Relaxation rate of a facilitated spin chain

In equilibrium the sites of an infinite chain independently hold 0 or 1, with probabilities 1/3 and 2/3. Site i is redrawn at rate 1 if at least one of the sets {i − 1}, {i + 2} and {i − 2, i + 1} holds only 1's, and is frozen otherwise. Bound the generator's gap Δ.

All bounds are rounded outwards (lower ones down, upper ones up). The percentage width comes from the printed bounds.

Minus the generator is H = Σhᵢ, where hᵢ = g(1 − average over site i), and the rate g depends on the context, which is written with a dot for that site. A site with 11 on its right is always mobile, so that string can spread to free any site, and only constants are invariant.

On 2 free sites (in parentheses) between fixed ones, the nonzero blocks of H are
00(00,01)01 (and 2 more with this spectrum): [[2,−2], [−1,1]]/3, eigenvalues 0, 1
00(00,01,10,11)10 (and 4 more with this spectrum): [[2,0,−2,0], [0,2,0,−2], [−1,0,3,−2], [0,−1,−1,2]]/3, characteristic polynomial x(x − 1)(3x² − 6x + 2), eigenvalues 0, (3 − √3)/3, 1, (3 + √3)/3
00(00,01,10,11)11 (and 7 more with this spectrum): [[4,−2,−2,0], [−1,3,0,−2], [−1,0,3,−2], [0,−1,−1,2]]/3, eigenvalues 0, 1 (×2), 2
10(01,10,11)00: [[2,0,−2], [0,2,−2], [−1,−1,2]]/3, eigenvalues 0, 2/3, 4/3

On 3 free sites, the slowest blocks of H are
00(000,001,010,011,100,101,110,111)01: [[2,−2,0,0,0,0,0,0], [−1,3,0,0,0,−2,0,0], [0,0,2,−2,0,0,0,0], [0,0,−1,3,0,0,0,−2], [0,0,0,0,4,−2,−2,0], [0,−1,0,0,−1,4,0,−2], [0,0,0,0,−1,0,3,−2], [0,0,0,−1,0,−1,−1,3]]/3, characteristic polynomial x(x − 1)²(3x² − 6x + 2)(9x³ − 36x² + 39x − 8), eigenvalues 0, 0.266, (3 − √3)/3, 1 (×2), 1.48, …
00(000,001,010,011,100,101,110,111)10 (and 3 more with this spectrum): [[2,0,−2,0,0,0,0,0], [0,4,0,−2,0,−2,0,0], [−1,0,3,−2,0,0,0,0], [0,−1,−1,4,0,0,0,−2], [0,0,0,0,4,−2,−2,0], [0,−1,0,0,−1,4,0,−2], [0,0,0,0,−1,0,3,−2], [0,0,0,−1,0,−1,−1,3]]/3, characteristic polynomial x(x − 1)(81x⁶ − 648x⁵ + 2043x⁴ − 3216x³ + 2622x² − 1020x + 140), eigenvalues 0, 0.286, 0.742, 1, 1.23, …

Upper bounds. A test function Σₓe^(ikx)uₓ gives Δ ≤ f/S, its Dirichlet form over its variance, per site. Below, [w] is 1 where the string w occurs and 0 elsewhere. For u = [000000] at k = 0, f sums probability × rate × |change|² over one direction of each move that contributes: 00000(1→0)01 4/6561 × 1/3 × 4; 00000(1→0)11 8/6561 × 1/3 × 1; 10000(1→0)01 8/6561 × 1/3 × 1; 1(1→0)00000 4/2187 × 1/3 × 1. S is the Fourier sum of the covariances at all distances, and both come from unrounded values. The best few distinct bounds from each length of string, with k the best multiple of π/2 or π/3 for each u:
u | mean | covariance at distance 0, 1, … | k | S | f | Δ ≤
[0] | 1/3 | 2/9 | 0 | 2/9 | 152/729 | 76/81
[00] | 1/9 | 8/81, 2/81 | 0 | 4/27 | 116/729 | 29/27
[01] | 2/9 | 14/81, −4/81 | π | 22/81 | 212/729 | 106/99
[000] | 1/27 | 26/729, 8/729, 2/729 | 0 | 46/729 | 44/729 | 22/23
[101] | 4/27 | 92/729, −16/729, 8/729 | π | 140/729 | 52/243 | 39/35
[0000] | 1/81 | 80/6561, 26/6561, 8/6561, 2/6561 | 0 | 152/6561 | 44/2187 | 33/38
[00000] | 1/243 | 242/59049, 80/59049, 26/59049, 8/59049, … | 0 | 158/19683 | 44/6561 | 66/79
[000000] | 1/729 | 0.00137, 0.000455, 80/531441, 26/531441, … | 0 | 1444/531441 | 44/19683 | 297/361
Optimizing u on 2, 3, 7, 9 sites (2, 4, 64, 256 parameters, 0.3 s) gives Δ ≤ 0.919, 0.829, 0.552, 0.509 at k = 0.

Lower bounds. Let εₘ be the least nonzero level of m consecutive terms with the worst fixed boundary. Terms more than 2 apart commute, so their products are ≥ 0, and ‖h‖ ≤ 1. Squaring the block and adding its translates, as Knabe did, then gives Δ ≥ (mεₘ − 2²)/(m − 2), which no length below makes positive. More flexibly, a semidefinite program makes Σᵢⱼhᵢhⱼ/(m − |i − j|) − γΣhᵢ/m + Y⊗1 − 1⊗Y ≥ 0 on the block, where Y acts on the excited states of m − 1 terms, within each class of strings that they connect. Over all translates Y cancels and only distant products are missing, so H² ≥ γH and Δ ≥ γ.
m | largest matrix | εₘ ≥ | that boundary | unknowns in Y | γ | seconds
3 | 8 | 0.2661 | 00…01 | 84 | fails (≈ −0.12) | 0.04
4 | 16 | 0.2207 | 00…01 | 434 | 0.108 | 0.1
5 | 32 | 0.1895 | 01…00 | 1890 | 0.109 | 1
6 | 64 | 0.1693 | 01…00 | 7874 | 0.109 | 71
7 | 128 | 0.1560 | 01…00 | – | not run | 0.1
8 | 256 | 0.1467 | 01…00 | – | not run | 0.6

What mattered at m = 5. Each version of that inequality is limited by a worst block state (uncertified), whose products at distance 0, 1, … add up to about the best γ, in units of its energy. With Y = 0 it has 15, 1, 53, 4, 27% of its energy on successive terms, whereas Y forces equal shares.
version | % of its energy in the leading contexts | products by distance | γ
Y = 0 | 00·01: 83, 00·11: 6, 01·10: 5, 10·01: 1, the rest: 5 | 1.000, −0.132, −1.031, 0.066, 0.028 | none
no products beyond distance 2 | 00·01: 60, 00·11: 13, 01·11: 8, 01·10: 8, the rest: 11 | 1.0000, −0.1076, −0.8229 | 0.0694
full | 11·00: 78, 01·00: 17, 11·10: 3, 01·10: 1, the rest: 1 | 1.000, −0.939, 0.045, 0.004, 0.001 | 0.109

So 0.109 ≤ Δ ≤ 0.509, a width of 79% of the upper bound.